The saturation field of the spin-1 XXZ two-leg ladder with single-ion anisotropy

Each cell n ∈ ℤ has spins aₙ and bₙ of length 1 (ħ = 1), and

H = H₀ − h Sᶻ_total, with H₀ = Σₙ [aˣₙaˣₙ₊₁ + aʸₙaʸₙ₊₁ + bˣₙbˣₙ₊₁ + bʸₙbʸₙ₊₁ + 0.5 (aᶻₙaᶻₙ₊₁ + bᶻₙbᶻₙ₊₁) + 0.25 [aˣₙbˣₙ + aʸₙbʸₙ + (aᶻₙ)² + (bᶻₙ)²] + 0.125 aᶻₙbᶻₙ].

Bracket h_sat, the least h at which the polarized state is a ground state.

Upper bounds are rounded up, after adding a tiny safety margin.

The polarized state has ⟨H₀⟩ = 2 × 0.5 × 1 + 0.125 × 1 + 2 × 0.25 × 1 = 1.625 per cell. A magnon (one spin lowered by a step) of momentum k costs an eigenvalue of h + T, where the Hermitian matrix T has

T_aa = −1.375 + 2 cos k, T_bb = −1.375 + 2 cos k, T_ab = 0.25.

With u = cos k, det(h + T) = (h + 2u − 1.625)(h + 2u − 1.125). This is (h + 0.375)(h + 0.875) at k = 0 and (h − 3.625)(h − 3.125) at k = π. Over all k, the largest root in h occurs at k = π. Below it a magnon lowers the energy, so h_sat ≥ h₁ = 3.625, where det(h + T) = 4(u + 1)(u + 1.25).

For each spin let ν = s − Sᶻ and β = S⁺/√(2s). Then, summing the quadratic form over sites, H = const + β†(h + T)β + V, with

V = Σₙ [0.5 [ν(aₙ)ν(aₙ₊₁) + ν(bₙ)ν(bₙ₊₁)] + 0.125 ν(aₙ)ν(bₙ) + (h − 0.875) ν(aₙ)(ν(aₙ) − 1)/2 + (h − 0.875) ν(bₙ)(ν(bₙ) − 1)/2].

At h = 3.625, with |A|² = A†A, β†(h + T)β = Σₙ [(1/2) |a⁺ₙ + a⁺ₙ₊₁|² + (1/2) |b⁺ₙ + b⁺ₙ₊₁|² + (1/8) |a⁺ₙ + b⁺ₙ|²]. Every part is nonnegative at h₁, so h_sat = h₁ exactly.

For comparison, H is the sum of the translates of

K = aˣ₁aˣ₂ + aʸ₁aʸ₂ + bˣ₁bˣ₂ + bʸ₁bʸ₂ + (1/2) (aᶻ₁aᶻ₂ + bᶻ₁bᶻ₂) + (1/8) [aˣ₁bˣ₁ + aʸ₁bʸ₁ + aˣ₂bˣ₂ + aʸ₂bʸ₂ + (aᶻ₁)² + (aᶻ₂)² + (bᶻ₁)² + (bᶻ₂)²] + (1/16) (aᶻ₁bᶻ₁ + aᶻ₂bᶻ₂) − h[(1/2) (aᶻ₁ + aᶻ₂ + bᶻ₁ + bᶻ₂)],

whose polarized state lies below all its states with 1, 2, 3 and 4 magnons beyond h ≈ 3.62500, 3.391, 2.823 and 2.382 respectively (no larger number needs more than the highest of these), so h_sat ≤ 3.62501.

With coupling g on (aᶻₙ)² + (bᶻₙ)², the cluster a₁…b₃ confirms each h₁ as h_sat to 0.00001:

g | h₁ | reached at
−0.25 | 3.125 | k = π
0.125 | 3.5 | k = π
0.375 | 3.75 | k = π
0.5 | 3.875 | k = π
0.75 | 4.125 | k = π
1 | 4.375 | k = π